Choosing moments to bound the energy of dodecahexaene in the Pariser–Parr–Pople model

The molecule is C₁₂H₁₄, with the SMILES C=CC=CC=CC=CC=CC=C. Its 12 carbons, numbered in that order, have one π orbital each, and the 11 bonds are 1–2–…–12. The Hamiltonian is H = −Σ tᵢⱼhᵢⱼ + U Σ nᵢ↑nᵢ↓ + Σ Vᵢⱼ(nᵢ − 1)(nⱼ − 1), where hᵢⱼ = Σσ (c†ᵢσ cⱼσ + h.c.) hops along a bond. The hopping tᵢⱼ is 2.2 eV on 2–3, 4–5, 6–7, 8–9 and 10–11, and 2.6 eV on the other bonds, with U = 11.26 eV. The geometry is idealized as flat, with bonds of 1.4 Å and 120° angles; 1–2–3–4, 2–3–4–5, 3–4–5–6, 4–5–6–7, 5–6–7–8, 6–7–8–9, 7–8–9–10, 8–9–10–11 and 9–10–11–12 are trans. The last sum has each pair of atoms once. At r Å apart, Vᵢⱼ is Ohno's form U/√(1 + (Ur/14.4)²) rounded to 0.01 eV, which at the shortest distances gives 7.59 eV at 1.40 Å, 5.25 eV at 2.425 Å and 3.67 eV at 3.704 Å.

E₀ is the lowest energy of this finite lattice model with 12 π electrons. Which of nine families of constraints raise a lower bound on it most cheaply?

Bounds are rounded outwards (lower ones down, upper ones up). Unless stated otherwise, gaps and percentages come from the printed numbers.

The Hückel levels are ±4.663, ±4.262, ±3.620, ±2.782, ±1.812 and ±0.852 eV, so 12 free electrons close a shell below a gap of 1.704 eV, at a total of −35.98 eV. With the interaction, the best determinant found, which breaks spin symmetry with |n↑ − n↓| up to 0.26, gives E₀ ≤ −23.6944 eV, and a Lanczos vector of spin 0 over 853,776 determinants gives E₀ ≤ −25.6167 eV. Their difference, 1.9223 eV, serves as the correlation energy.

A ground state makes the matrix ⟨A†B⟩ positive semidefinite for A, B in any list of operators, and has ⟨A†(Σnᵢ − 12)⟩ = 0, so the least ⟨H⟩ under these conditions is a lower bound. The first list has 1, cᵢσ, nᵢ, nᵢ↑nᵢ↓, cᵢ↑cᵢ↓, the spins Sᵢ and their adjoints. Averaging over spin rotations, particle–hole conjugation and the symmetry (1↔12, 2↔11, 3↔10, 4↔9, 5↔8, 6↔7) leaves 171 unknown moments, and the bound is −35.9812 eV, which up to rounding is no better than dropping the interaction. No state has the optimal moments found. They make atom 2 empty, single and double with probabilities p₀ = 0.000, p₁ = 1.000 and p₂ = 0.000, for which Cauchy–Schwarz limits √(⟨h₁₂⟩² + ⟨h₂₃⟩²) to √(8p₁)(√p₀ + √p₂) = 0.00, yet they have √(1.801² + 0.850²) = 1.99.

At atom 2 the equations of motion are
  [c₂↑, H] = −2.6c₁↑ − 2.2c₃↑ + 11.26n₂↓c₂↑ + φc₂↑,
  [n₂↓c₂↑, H] = 11.26n₂↓c₂↑ + φn₂↓c₂↑ − 2.6(n₂↓c₁↑ − S⁻₂c₁↓ + c†₁↓c₂↑c₂↓) − 2.2(n₂↓c₃↑ − S⁻₂c₃↓ + c†₃↓c₂↑c₂↓),
where φ = 7.59(n₁ − 1) + 7.59(n₃ − 1) + 5.25(n₄ − 1) + 3.67(n₅ − 1) + … is the potential of the other atoms.
They suggest some of these nine candidates, each taken together with adjoints, spin-rotated images and i ↔ j:
- Hubbard operators: nᵢ↓cᵢ↑ on the 12 atoms
- bond hops: c†ᵢσ cⱼσ′ on the 11 bonds
- spin-dressed electrons: Sᶻᵢcⱼ↑ + S⁻ᵢcⱼ↓ on the 11 bonds
- pair-dressed holes: c†ⱼ↓cᵢ↑cᵢ↓ on the 11 bonds
- electron triples: cᵢ↑cᵢ↓cⱼ↑ on the 11 bonds
- spin twists: Sᵢ×Sⱼ on the 11 bonds
- distant hops: c†ᵢσ cₖσ′ on the 10 pairs i, k two bonds apart
- two-site density matrices: ρ ⪰ 0 on the 11 bonds
- four-site density matrices: ρ ⪰ 0 on the 9 connected sets of four

Each round tries every candidate left. The table gives the share of the remaining gap that it closes, and in brackets the moments that it adds. Of those that close at least 2% and a third of the round's largest share, the best per added moment is kept. A row ends when its family is kept. We stop after six rounds. Figures for sets whose bounds aren't printed use unrounded values.

candidate | round 1 | round 2 | round 3 | round 4 | round 5 | round 6
Hubbard operators | 65% (51) | 51% (45)
bond hops | 92% (170) | 89% (170) | 77% (170)
spin-dressed electrons | 0% (116) | 35% (110) | 13% (165) | 13% (160) | 13% (151) | 4% (112)
pair-dressed holes | 41% (105) | 18% (105) | 2% (160) | 17% (150) | 4% (150) | 0.1% (112)
electron triples | 0% (71) | 1% (65) | 0% (65) | 0% (60) | 3% (60) | 0% (40)
spin twists | 0% (30) | 7% (30) | 0% (30) | 12% (85) | 6% (85) | 31% (56)
distant hops | 0% (206) | 2% (206) | 0% (196) | 55% (176)
two-site density matrices | 31% (6)
four-site density matrices | 88% (1917) | 82% (1911) | 70% (1896) | 76% (1842) | 53% (1814)

round | added | moments | largest block | seconds for the kept set | E₀ ≥ | gap/correlation energy
1 | two-site density matrices | 177 | 7 | 0.2 | −32.8109 | 374%
2 | Hubbard operators | 222 | 12 | 0.2 | −29.1609 | 184%
3 | bond hops | 392 | 13 | 0.4 | −26.4153 | 42%
4 | distant hops | 568 | 18 | 0.8 | −25.9793 | 19%
5 | four-site density matrices | 2382 | 20 | 24 | −25.7887 | 8.9%
6 | spin twists | 2438 | 23 | 25 | −25.7353 | 6.2%

The spin-dressed electrons work together with the two-site density matrices: they raise the bound by under 0.001 eV in round 1, but by 2.494 eV in round 2. Once the bond hops are in, the gain from four-site density matrices falls from 2.465 eV to 0.607 eV. Leaving one family out of the final set multiplies its gap by 1.00 (two-site density matrices), 1.00 (Hubbard operators), 9.0 (bond hops), 1.15 (distant hops), 2.9 (four-site density matrices) and 1.45 (spin twists).

Here are some uncertified moments of the optima found, beside the symmetry-averaged trial state's. Spin correlations are left out where the energy needn't fix them yet.

moment | round 1 | round 2 | round 6 | trial state
⟨n₁↑n₁↓⟩ | 0.093 | 0.151 | 0.163 | 0.163
⟨n₂↑n₂↓⟩ | 0.093 | 0.185 | 0.182 | 0.182
⟨n₃↑n₃↓⟩ | 0.064 | 0.179 | 0.176 | 0.179
⟨n₄↑n₄↓⟩ | 0.064 | 0.189 | 0.175 | 0.181
⟨n₅↑n₅↓⟩ | 0.061 | 0.185 | 0.175 | 0.181
⟨h₁₂⟩ | 1.550 | 1.684 | 1.754 | 1.765
⟨h₂₃⟩ | 1.210 | 0.899 | 0.689 | 0.671
⟨h₃₄⟩ | 1.329 | 1.529 | 1.634 | 1.650
⟨h₄₅⟩ | 1.239 | 0.966 | 0.732 | 0.713
⟨h₅₆⟩ | 1.308 | 1.503 | 1.625 | 1.634
⟨S₁·S₂⟩ | – | – | −0.438 | −0.442
⟨S₂·S₃⟩ | – | – | −0.081 | −0.075
⟨S₃·S₄⟩ | – | – | −0.391 | −0.390
⟨S₄·S₅⟩ | – | – | −0.094 | −0.084

The mean occupations per one-electron orbital, each rounded on its own, are:

level | round 1 | round 2 | round 6 | trial state
−4.663 | 1.998 | 1.992 | 1.957 | 1.972
−4.262 | 1.997 | 1.988 | 1.960 | 1.965
−3.620 | 1.985 | 1.982 | 1.951 | 1.952
−2.782 | 1.983 | 1.970 | 1.939 | 1.925
−1.812 | 1.915 | 1.932 | 1.911 | 1.876
−0.852 | 1.919 | 1.772 | 1.841 | 1.833
0.852 | 0.081 | 0.228 | 0.159 | 0.167
1.812 | 0.085 | 0.068 | 0.089 | 0.124
2.782 | 0.017 | 0.030 | 0.061 | 0.075
3.620 | 0.015 | 0.017 | 0.049 | 0.048
4.262 | 0.003 | 0.012 | 0.040 | 0.035
4.663 | 0.001 | 0.009 | 0.043 | 0.028

With the multipliers checked in interval arithmetic, the families kept give −25.7353 ≤ E₀ ≤ −25.6167 eV.